Bound states of a network with six attractive vertices and four leads

The wires are AB, AK, BC, DF, GI, IK of length 1; CD, EH, IJ of length 2; DE, FG, JL, JM of length 3. Half-infinite leads start at G, I, K and M. A continuous ψ has the energy ∫ψ′² + Σαψ(vertex)², with α = −2 at F, H, L and M; α = −1 at B and E; α = 0 at D, I and J; α = 1 at A, C, G and K. Count the levels λ = −κ² below the continuum, and bound them.

Bounds on λ and κ are rounded outwards (lower ones down, upper ones up), and for the supersolution κ coth κℓ is rounded down and κ/sinh κℓ up. Percentages and factors come from the printed bounds, and are rounded up.

For given vertex values, named after the vertices, the least energy is approached with ψ linear on the wires and nearly constant on the leads:

3A² + B² + 5C²/2 + 11D²/6 − E²/6 − 2F²/3 + 7G²/3 − 3H²/2 + 5I²/2 + 7J²/6 + 3K² − 5L²/3 − 5M²/3 − 2AB − 2AK − 2BC − CD − 2DE/3 − 2DF − EH − 2FG/3 − 2GI − IJ − 2IK − 2JL/3 − 2JM/3
= −(3/2)(H + E/3)² − (5/3)(L + J/5)² − (5/3)(M + J/5)² + (13/10)(J − 5I/13)² + 3(A − B/3 − K/3)² + (2/3)(B − 3C/2 − K/2)² + (C − D/2 − K/2)² − (2/3)(F + 3D/2 + G/2)² + (5/2)(G + D/5 − 2I/5)² + (124/65)(I + 13D/124 − 65K/124)² + (107/62)(K − 9D/107)² + (947/321)(D − 107E/947)² − (107/2841)E².

With five negative squares, there are exactly five negative levels.

Cutting every wire at its midpoint lowers all levels, and forcing ψ = 0 at a vertex's neighbours raises the lowest. Either way, each attractive vertex is left at the centre of a star, whose κ solves one equation.

vertex | cut star | pinned star
B | κ[2 tanh(κ/2)] = 1, κ ≤ 1.044 | unbound: Σ1/ℓ = 2 ≥ 1
E | κ[tanh(κ) + tanh(3κ/2)] = 1, κ ≤ 0.714 | κ[coth(2κ) + coth(3κ)] = 1, κ ≥ 0.323
F | κ[tanh(κ/2) + tanh(3κ/2)] = 2, κ ≤ 1.304 | κ[coth(κ) + coth(3κ)] = 2, κ ≥ 0.787
H | κ[tanh(κ)] = 2, κ ≤ 2.066 | κ[coth(2κ)] = 2, κ ≥ 1.99
L | κ[tanh(3κ/2)] = 2, κ ≤ 2.01 | κ[coth(3κ)] = 2, κ ≥ 1.99
M | κ[1 + tanh(3κ/2)] = 2, κ ≤ 1.044 | κ[1 + coth(3κ)] = 2, κ ≥ 0.997

So −4.27 ≤ λ₁ ≤ −3.96.

For given vertex values, the least energy plus κ²∫ψ² is a quadratic form. Its matrix Q has the diagonal α + κ×(leads) + Σκ coth κℓ and the off-diagonals −κ/sinh κℓ. At κ = 2.01, (κ coth κℓ, κ/sinh κℓ) is (2.083, 0.549) for ℓ = 1; (2.011, 0.073) for ℓ = 2; (2.010, 0.010) for ℓ = 3. Rounded down and applied to (1, 1, 1, 1, 1, 1, 1, 20, 1, 1, 1, 1, 1), Q gives

A: 5.166×1 − 0.549×(1 + 1) = 4.068
B: 3.166×1 − 0.549×(1 + 1) = 2.068
C: 5.094×1 − 0.549×1 − 0.073×1 = 4.472
D: 6.104×1 − 0.073×1 − 0.010×1 − 0.549×1 = 5.472
E: 3.021×1 − 0.010×1 − 0.073×20 = 1.551
F: 2.093×1 − 0.549×1 − 0.010×1 = 1.534
G: 7.103×1 − 0.010×1 − 0.549×1 = 6.544
H: 0.011×20 − 0.073×1 = 0.147
I: 8.187×1 − 0.549×(1 + 1) − 0.073×1 = 7.016
J: 6.031×1 − 0.073×1 − 0.010×(1 + 1) = 5.938
K: 7.176×1 − 0.549×(1 + 1) = 6.078
L: 0.010×1 − 0.010×1 = 0
M: 2.020×1 − 0.010×1 = 2.01

Such a positive vector with no negative row (a supersolution) makes Q positive semidefinite, so λ₁ ≥ −4.0401. In general Q has one negative pivot for each level below −κ². Take the pivots from A to M.

At κ = 2.001 they are 5.15, 3.09, 4.98, 6.08, 3.00, 2.03, 7.08, 0.00055, 8.11, 6.00, 7.05, 0.0010, 2.00, and at 2 the negative one is H's −0.00045, so −4.0041 ≤ λ₁ ≤ −4.0000.
At κ = 2 they are 5.15, 3.09, 4.98, 6.07, 3.00, 2.02, 7.07, −0.00045, 8.11, 6.00, 7.05, 8.2×10⁻⁶, 2.00, and at 1.999 the negative ones are H's −0.0014 and L's −0.00099, so −4.0000 ≤ λ₂ ≤ −3.9960.
At κ = 1 they are 3.63, 1.43, 2.84, 3.33, 1.04, 0.10, 4.22, −1.04, 4.49, 3.03, 4.23, −0.998, 0.0017, and at 0.999 the negative ones are H's −1.0, L's −1.0 and M's −0.00030, so −1.0000 ≤ λ₃ ≤ −0.9980.
At κ = 0.949 they are 3.57, 1.36, 2.73, 3.20, 0.944, 0.0047, 1.57, −1.15, 4.05, 2.88, 4.05, −1.05, −0.10, and at 0.948 the negative ones are G's −0.19, H's −0.44, L's −1.0 and M's −0.10, so −0.9007 ≤ λ₄ ≤ −0.8987.
At κ = 0.15 they are 3.01, 0.686, 1.08, 1.65, −0.192, −1.04, 2.61, 0.0043, 1.50, 1.06, 1.36, −1.74, −1.59, and at 0.149 the negative ones are E's −0.19, F's −1.0, H's −0.00017, L's −1.7 and M's −1.6, so −0.02250 ≤ λ₅ ≤ −0.02220.

Against those upper bounds, κ² of the deepest cut stars overstates the binding energies by at most 6.8%, 1.2%, 71%, 22% and a factor of 50, and the supersolution, with κ set just above the numerical ground state's, overstates the first by at most 1.1%.